Quantum free energy of scalar vibrations on a three-dimensional net with coordination 4 and 5 at T = 1/4

The infinite net has sites A, B, C and D in each cell (r₁,r₂,r₃). The bonds are A–A(0,0,1), A–B, A–D, A–D(0,−1,0), B–C, B–D, B–D(1,0,0), C–C(0,0,1), C–D and their translates, where a bare letter means cell 0. Each site has one displacement u, with mass 2 on A and 1 on B, C, D and a pinning energy (1/2)u². Bonds have energy ½κ(u − u′)², with κ = 1 on every bond. With ħ and Boltzmann's constant 1, bound W, the excess of the quantum over the classical free energy per mode.

Bounds are rounded outwards (lower ones down, upper ones up), and the gaps between them come from the printed numbers.

W is the mean of g = T ln(sinh y/y), y = 2√x, over the eigenvalues x = ω² of D, the matrix of force constants with each row divided by the mass of its site. As a sum of T ln(1 + x/ν²) over Matsubara frequencies ν, g(x) has derivatives of alternating sign. The absolute entries of D map the site weights (1, 3, 4, 4) to (19/2, 28, 35, 36), at most 19/2 times as much, so x ≤ 19/2, and pinning gives x ≥ 1/2.

Site A has two springs to mass 2 and three springs to mass 1, so Dᵢᵢ = 3 and (D²)ᵢᵢ = 3² + 2×1/4 + 3×1/2 = 11.
Site B has one spring to mass 2 and three springs to mass 1, so Dᵢᵢ = 5 and (D²)ᵢᵢ = 5² + 1/2 + 3×1 = 57/2.
Site C has four springs to mass 1, so Dᵢᵢ = 5 and (D²)ᵢᵢ = 5² + 4×1 = 29.
Site D has two springs to mass 2 and three springs to mass 1, so Dᵢᵢ = 6 and (D²)ᵢᵢ = 6² + 2×1/2 + 3×1 = 40.

For k = 0, 1, …, the moments mₖ = ⟨xᵏ⟩ begin 1, 19/4, 217/8, 1373/8, 36807/32, 255377/32, 3624815/64, 26134405/64. The means of (19/2 − x)xᵏ begin 19/4, 18, 1377/16, 15367/32, 188579/64, 306837/16. Those of (x − 1/2)xᵏ begin 17/4, 99/4, 2529/16, 34061/32, 473947/64, 1684719/32, and with both factors 125/8, 1233/16, 6995/16, 43303/16.

A Gauss, Radau or Lobatto rule replaces the spectrum by a few weighted nodes with the same moments up to order K, fixing none, one or both ends of x's range as nodes. The others are the roots of a polynomial that is orthogonal under the weight which vanishes at those ends. The rule integrates a Hermite interpolant of g, whose remainder has one sign, so rules with a node at 1/2 give lower bounds and the others upper bounds.
K = 1: Lobatto gives (19/36) g(1/2) + (17/36) g(19/2) ≈ 0.041 + 0.431, so W ≥ 0.472.
   Gauss gives g(19/4), so W ≤ 0.549.
K = 2: Radau gives (73/362) g(1/2) + (289/362) g(99/17) ≈ 0.01581 + 0.51076, so W ≥ 0.5265.
   Radau gives (361/434) g(72/19) + (73/434) g(19/2) ≈ 0.38273 + 0.15359, so W ≤ 0.5364.
K = 3: Lobatto gives (603/4432) g(1/2) + 0.77178 g(1233/250) + (421/4568) g(19/2) ≈ 0.01067 + 0.43554 + 0.08416, so W ≥ 0.5303.
   Gauss, from the roots of 292x² − 2738x + 5085, gives 0.4856 g(2.551) + 0.5144 g(6.825) ≈ 0.1625 + 0.3702, so W ≤ 0.5327.
K = 4: Radau, from the roots of 15156x² − 156590x + 348237, gives 0.05677 g(1/2) + 0.5108 g(3.240) + 0.432407 g(7.09210) ≈ 0.00445 + 0.20753 + 0.32002, so W ≥ 0.53200.
   Radau, from the roots of 21708x² − 187370x + 316719, gives 0.41667 g(2.3069) + 0.55199 g(6.3245) + 0.03134 g(19/2) ≈ 0.12825 + 0.37551 + 0.02862, so W ≤ 0.53238.
K = 5: Lobatto, from the roots of 228461x² − 2200915x + 4462574, gives 0.040382 g(1/2) + 0.463377 g(2.90146) + 0.480146 g(6.73220) + 0.016095 g(19/2) ≈ 0.003166 + 0.172230 + 0.342046 + 0.014697, so W ≥ 0.53213.
   Gauss, from the roots of 248656x³ − 3438676x² + 13985994x − 15834971, gives 0.2787720 g(1.891642) + 0.3899445 g(4.568572) + 0.33128354 g(7.3688343) ≈ 0.0725946 + 0.2075241 + 0.2521214, so W ≤ 0.53225.

Gaps are relative to the last row's midpoint, W ≈ 0.532.
K | W ≥ | W ≤ | gap/W
6 | 0.532209 | 0.532229 | 0.0038%
7 | 0.5322151 | 0.5322206 | 0.0010%
8 | 0.5322186 | 0.5322198 | 0.00023%
9 | 0.53221903 | 0.53221939 | 6.8×10⁻⁵%
These rules and 16 exact moments took 0.1 s. The Wigner–Kirkwood series begins 19/24 − 217/360 + 2746/2835 − 12269/6300 ≈ −0.7900, with growing terms from the second on. Over a range of T, K = 8 gives:
T | W ≥ | W ≤
1 | 0.189339 | 0.189340
1/2 | 0.340913 | 0.340914
1/4 | 0.532218 | 0.532220
1/8 | 0.708555 | 0.708576
1/16 | 0.839854 | 0.839904

Doubling the mass of every C changes the moments to 1, 33/8, 345/16, 4119/32, 52913/64, …, and K = 9 then gives 0.47380801 ≤ W′ ≤ 0.47380843. The reduced isotopic partition-function ratio r per C has ln r = 4(W − W′)/T, so 0.934569 ≤ ln r ≤ 0.934583, where Bigeleisen and Mayer's first-order formula gives 1.67.